First hole band in a continuum model of alternately twisted trilayer WSe₂ at 2°

Take a moiré period of 9.5 nm and a mass of 0.43 mₑ, rounded so that a wave p = (h, j), in reciprocal vectors 60° apart, costs 52|p|² = 52(h² + hj + j²) meV. Summing over g = (1, 0), (−1, 1), (0, −1), and with illustrative couplings, one valley's holes see −42 Σ cos(g·r + 50°) in layer 1, −84 Σ cos(g·r − 50°) in layer 2 and −42 Σ cos(g·r + 50°) in layer 3. Tunnelling out of layer 2 multiplies by −9 Σ exp(iq·r), over q = (−1/3, −1/3), (2/3, −1/3), (−1/3, 2/3). Bloch vector k has p = k + G + K in layers 1 and 3 and k + G − K in layer 2, with K = (1/3, 1/3). G is any reciprocal vector. With bands E₁(k) ≤ E₂(k) ≤ …, bound the first one's width W and the gap Δ = min E₂ − max E₁, and test whether the band is topological.

Bounds not marked as approximate are rounded outwards (lower ones down, upper ones up), scaled squared distances up and margins down. Percentages and bounds on W and Δ come from the printed numbers.

The potential is at least −162 and the tunnelling at most 38.2 in norm, so H ≥ 52|p|² − 200.2. Using that on the waves beyond a cutoff, in the Schur complement, gives a lower matrix to set against Ritz's. At Γ and ±K, combine each wave with its turns by 120°, which takes (1, 0) to (−1, 1), and by 240°, weighted by 1, ωᵐ and ω²ᵐ, with ω = exp(2πi/3). H conserves this rotation index m, and the waves with |p|² ≤ 1/3 give these small matrices:

k | m | layer: diagonal entry | size of coupling | lowest level ≤ | with more waves
Γ | 0 | 1: 52/3 − 42 cos 50° ≈ −9.664; 2: 52/3 − 84 cos 50° ≈ −36.661; 3: 52/3 − 42 cos 50° ≈ −9.664 | 18, 18 | −51.975 | [−94.080, −94.079]
Γ | 1 | 1: 52/3 − 42 cos 170° ≈ 58.695; 2: 52/3 − 84 cos 170° ≈ 100.057; 3: 52/3 − 42 cos 170° ≈ 58.695 | 9, 9 | 55.093 | [−25.554, −25.553]
Γ | 2 | 1: 52/3 − 42 cos 290° ≈ 2.968; 2: 52/3 − 84 cos 290° ≈ −11.396; 3: 52/3 − 42 cos 290° ≈ 2.968 | 9, 9 | −18.828 | [−39.765, −39.764]
K | 0 | 1: 52/3 − 42 cos 50° ≈ −9.664; 2: 0; 3: 52/3 − 42 cos 50° ≈ −9.664 | 9√3, 9√3 | −27.400 | [−94.596, −94.595]
K | 1 | 1: 52/3 − 42 cos 290° ≈ 2.9685; 3: 52/3 − 42 cos 290° ≈ 2.9685 | 0 | 2.969 | [−25.101, −25.100]
K | 2 | 1: 52/3 − 42 cos 170° ≈ 58.6953; 3: 52/3 − 42 cos 170° ≈ 58.6953 | 0 | 58.696 | [−24.411, −24.410]
−K | 0 | 1: 0; 2: 52/3 − 84 cos 50° ≈ −36.661; 3: 0 | 9√3, 9√3 | −47.001 | [−94.203, −94.202]
−K | 1 | 2: 52/3 − 84 cos 290° ≈ −11.396 | – | −11.396 | [−39.000, −38.999]
−K | 2 | 2: 52/3 − 84 cos 170° ≈ 100.0572 | – | 100.058 | [−24.760, −24.759]

In the whole zone |k| ≤ 1/√3, and one lower matrix serves for all levels below −25 if the omitted waves lie higher:

waves | omitted waves at least | upper − lower for E₁ and E₂ at the corners
36 | 52(√(13/3) − 1/√3)² − 200.2 ≈ −83 | no bound
63 | 52(√(19/3) − 1/√3)² − 200.2 ≈ −5 | up to about 131
108 | 52(√(31/3) − 1/√3)² − 200.2 ≈ 161 | up to about 0.22
162 | 52(√(49/3) − 1/√3)² − 200.2 ≈ 424 | up to about 0.0029
270 | 52(√(76/3) − 1/√3)² − 200.2 ≈ 832 | up to about 5.7×10⁻⁶

The rotations and a mirror with complex conjugation leave 1/6 of the zone, a triangle with corners Γ = (0, 0), K′ = (2/3, −1/3) and K = (1/3, 1/3) (K′ is equivalent to −K). Cut it into cells, and let μ ≤ E₁ be the lower matrix's least eigenvalue. For any point c, μ − 52|k − c|² is concave in k, so its least value at the corners bounds the whole cell. With rounded entries, four triangles give E₁ ≥ −97.718:

corners | μ there | c | 52 × squared distance to c | least difference
Γ, (1/3, −1/6), (1/6, 1/6) | −94.080, −94.193, −94.326 | (0.17, 0.01) | 1.597, 1.510, 1.250 | −95.703
(1/6, 1/6), (1/3, −1/6), K | −94.326, −94.193, −94.596 | (0.33, 0.09) | 1.042, 3.382, 3.122 | −97.718
(1/3, −1/6), (1/2, 0), K | −94.193, −94.366, −94.596 | (0.33, 0.09) | 3.382, 1.129, 3.122 | −97.718
(1/3, −1/6), K′, (1/2, 0) | −94.193, −94.203, −94.366 | (0.5, −0.16) | 1.505, 1.505, 1.332 | −95.708

From above, freeze each cell's lowest state at its centre. Its energy is convex in k, so the corners prove E₁ ≤ −90.707:

corners | frozen state's energy there
Γ, (1/3, −1/6), (1/6, 1/6) | −92.576, −92.732, −92.813
(1/6, 1/6), (1/3, −1/6), K | −93.861, −90.707, −91.355
(1/3, −1/6), (1/2, 0), K | −90.733, −93.907, −91.330
(1/3, −1/6), K′, (1/2, 0) | −92.764, −92.732, −92.869

E₂ is bounded from below like E₁, after adding to the lower matrix a large multiple of the projector on the centre's lowest state, which has rank one. Conversely, E₁ ≤ −94.59513 at K, E₁ ≥ −94.07947 at Γ and E₂ ≤ −39.76445 at Γ, so Δ ≤ 54.31502 and W ≥ 0.51566. The slack is the distance to that, as a share of it. Now bisect the worst cell repeatedly, each half keeping its parent's bound if that is better. Here the corner values and distances aren't rounded.

triangles, at most | min E₁ ≥ | max E₁ ≤ | min E₂ ≥ | W ≤ | slack | time
4 | −97.648 | −90.707 | −40.788 | 6.941 | 1246% | 1.9 s
16 | −95.312 | −93.226 | −39.767 | 2.086 | 305% | 8.3 s
64 | −94.607 | −93.988 | −39.765 | 0.619 | 20% | 35 s
256 | −94.59514 | −94.07944 | −39.76446 | 0.51570 | 0.0078% | 87 s

So 0.51566 ≤ W ≤ 0.51570 and 54.31498 ≤ Δ ≤ 54.31502 meV. The band is isolated, with Δ/W ≥ 105, and has m = 0, 0 and 0 at Γ, K and −K. Up to sign, their sum is the Chern number modulo 3, so that is a multiple of 3, perhaps zero.

As the bias (half of which is added to layer 1, and half taken from the last layer) varies from its 0 meV, these are the lowest state's m and the least margin by which it lies below the next:

bias | Γ | K | −K
0 | 0, by 54 | 0, by 68 | 0, by 55
5 | 0, by 54 | 0, by 68 | 0, by 55
15 | 0, by 54 | 0, by 67 | 0, by 55
40 | 0, by 54 | 0, by 59 | 0, by 54
80 | 0, by 48 | 0, by 48 | 0, by 43